Contact forces on a line: energy bounds for AAB, AAC and AABC with masses 4 : 1 : 1

Particles on a continuous line, at zero total momentum, have H = Σpᵢ²/2mᵢ − Σgᵢⱼ δ(xᵢ − xⱼ), with ħ = 1, masses m_A = 4, m_B = 1 and m_C = 1, and couplings g_AA = 1, g_AB = 1, g_AC = 1 and g_BC = 1. Like particles are bosons. Bound the bottom E of the spectrum of AAB, AAC and AABC, and test its stability.

Bounds given as decimals are rounded outwards (lower ones down, upper ones up), and decimal values of ε down. Percentages come from the printed numbers.

Pairs. If the kinetic energy is shared out as Σaᵢⱼpᵢⱼ², with pᵢⱼ conjugate to xᵢ − xⱼ, each attractive pair contributes at least −g²/4a. With μ the reduced mass, the naive a = 1/[2μ(N − 1)], for N particles, drops the pairs' overall motion, and Hall and Post's a = (mᵢ + mⱼ)/(2μΣm) does not. Their optimized version also mixes spectators' momenta into each pᵢⱼ (particles are numbered alphabetically). Percentages are gaps to the best upper bound, relative to its size.
For AAB, the attractive pairs AA and AB get a = (1/8, 5/16) and E ≥ −2 + 2 × (−4/5) = −18/5 (54%), or a = (2/9, 25/72) and E ≥ −9/8 + 2 × (−18/25) ≥ −2.565 (9.8%). Optimizing gained nothing, once the mixing was rounded to simple fractions.
For AAC, the attractive pairs AA and AC get a = (1/8, 5/16) and E ≥ −2 + 2 × (−4/5) = −18/5 (54%), or a = (2/9, 25/72) and E ≥ −9/8 + 2 × (−18/25) ≥ −2.565 (9.8%). Optimizing gained nothing, once the mixing was rounded to simple fractions.
For AABC, the attractive pairs AA, AB, AC and BC get a = (1/12, 5/24, 5/24, 1/3) and E ≥ −3 + 2 × (−6/5) + 2 × (−6/5) − 3/4 = −171/20 (85%), or a = (1/5, 5/16, 5/16, 1/5) and E ≥ −5/4 + 2 × (−4/5) + 2 × (−4/5) − 5/4 = −57/10 (23%). With p₁₂ = (p₁ − p₂)/2, p₁₃ = (p₁ − p₃)/2 + (9/32)p₂ + (1/4)p₄, p₁₄ = (p₁ − p₄)/2 + (9/32)p₂ + (1/4)p₃ and p₃₄ = (p₃ − p₄)/2, the shares can be a = (0.19375, 0.29384, 0.29384, 0.33884), rounded down, and E ≥ −5.432 (17%).

Orderings. Cut space into the orderings of the particles, and split each contact's g into shares y and y′ for the two orderings that meet there. In one ordering, give the particles numbers u that step up by y from left to right. Completing the squares |∂ᵢΨ + 2mᵢuᵢΨ|², with Σmu shifted to 0, absorbs those shares and leaves the energy ε = −2[Σmu² − (Σmu)²/Σm], so E ≥ min ε. One choice is y = g/2. Another is Barta's, 2mᵢuᵢ = −∂ᵢ ln ψ for ψ = exp(−Σκᵢⱼ|xᵢ − xⱼ|) with κ = μg, and then ε is ψ's local energy. Mirror images are counted together.
For AAB, κ = 2 (AA) and 4/5 (AB).
ordering | ε for y = g/2 | 2mu from ψ | its ε
AAB | −2 | −14/5, 6/5, 8/5 | −61/25
ABA | −4 | −14/5, 0, 14/5 | −49/25
Halving is limited by ABA, where u = (0, 1/2, 1) and E ≥ −2[17/4 − (9/2)²/9] = −4 (71%). Barta's choice is limited by AAB, and gives E ≥ −61/25 (4.5%).
For AAC, κ = 2 (AA) and 4/5 (AC).
ordering | ε for y = g/2 | 2mu from ψ | its ε
AAC | −2 | −14/5, 6/5, 8/5 | −61/25
ACA | −4 | −14/5, 0, 14/5 | −49/25
Halving is limited by ACA, where u = (0, 1/2, 1) and E ≥ −2[17/4 − (9/2)²/9] = −4 (71%). Barta's choice is limited by AAC, and gives E ≥ −61/25 (4.5%).
For AABC, κ = 2 (AA), 4/5 (AB), 4/5 (AC) and 1/2 (BC).
ordering | ε for y = g/2 | 2mu from ψ | its ε
AABC | −89/20 | −18/5, 2/5, 11/10, 21/10 | −89/20
AACB | −89/20 | −18/5, 2/5, 11/10, 21/10 | −89/20
ABAC | −29/5 | −18/5, −1/2, 2, 21/10 | −89/20
ABCA | −37/4 | −18/5, −1/2, 1/2, 18/5 | −3.490
ACAB | −29/5 | −18/5, −1/2, 2, 21/10 | −89/20
BAAC | −13/4 | −21/10, −2, 2, 21/10 | −5.410
Halving is limited by ABCA, where u = (0, 1/2, 1, 3/2) and E ≥ −2[41/4 − (15/2)²/10] = −37/4 (100%). Barta's choice is limited by BAAC, and gives E ≥ −5.410 (17%).

Best shares. Maximizing min ε, with y + y′ ≥ g at each contact, is a convex problem, whose solution is rounded here. The last column compares its multipliers with the orderings' probabilities in the best one-term trial state shown below, each rounded so that they add up to 1. For AAB:
ordering | y | ε | probability
AAB | 0.5, 0.618 | −2.340 | 0.799 / 0.778
ABA | 0.382, 0.382 | −2.335 | 0.201 / 0.222
So E ≥ −2.340, and with six decimals in y, E ≥ −2.3385 (0.12%, 0.05 s).
For AAC:
ordering | y | ε | probability
AAC | 0.5, 0.618 | −2.340 | 0.799 / 0.778
ACA | 0.382, 0.382 | −2.335 | 0.201 / 0.222
So E ≥ −2.340, and with six decimals in y, E ≥ −2.3385 (0.12%, 0.01 s).
For AABC:
ordering | y | ε | probability
AABC | 0.5, 0.528, 0.5 | −4.632 | 0.182 / 0.184
AACB | 0.5, 0.528, 0.5 | −4.632 | 0.182 / 0.184
ABAC | 0.297, 0.472, 0.727 | −4.642 | 0.141 / 0.144
ABCA | 0.273, 0.5, 0.273 | −4.627 | 0.068 / 0.078
ACAB | 0.297, 0.472, 0.727 | −4.642 | 0.140 / 0.144
BAAC | 0.703, 0.5, 0.703 | −4.633 | 0.287 / 0.266
So E ≥ −4.642, and with six decimals in y, E ≥ −4.635 (0.24%, 0.03 s).

Upper bounds. The state exp(−Σ c × gap between neighbours) is continuous if each rate c depends only on the two groups that the gap separates, and an ordering then has weight Π1/c, as does its mirror image.
For AAB, ψ has c = 14/5 (A|AB) and 8/5 (B|AA), and the weighted mean of its ε gives E ≤ −7/3. A sum of six such terms gives −2.3358 (0.1 s).
For AAC, ψ has c = 14/5 (A|AC) and 8/5 (C|AA), and the weighted mean of its ε gives E ≤ −7/3. A sum of six such terms gives −2.3358 (0.1 s).
For AABC, ψ has c = 18/5 (A|ABC), 21/10 (B|AAC), 21/10 (C|AAB), 16/5 (AA|BC) and 41/10 (AB|AC), and the weighted mean of its unrounded ε gives E ≤ −4.608. Rates (3.7, 2, 2, 3.2, 4.1) give −4.618, and a sum of six such terms gives −4.624 (2.1 s).

Result. The same method bounds the fragments, whose energies are the break-up thresholds. For AAB, −2.3385 ≤ E ≤ −2.3358. The thresholds obey E(AA) ≥ −1 and E(AB) ≥ −2/5, so AAB is stable by at least 1.3. For AAC, −2.3385 ≤ E ≤ −2.3358. The thresholds obey E(AA) ≥ −1 and E(AC) ≥ −2/5, so AAC is stable by at least 1.3. For AABC, −4.635 ≤ E ≤ −4.624. The thresholds obey E(AAB) ≥ −2.339, E(AAC) ≥ −2.339, E(ABC) ≥ −1.404 and E(BC) + E(AA) ≥ −1.250, and the rest are no lower than the last, so AABC is stable by at least 2.2.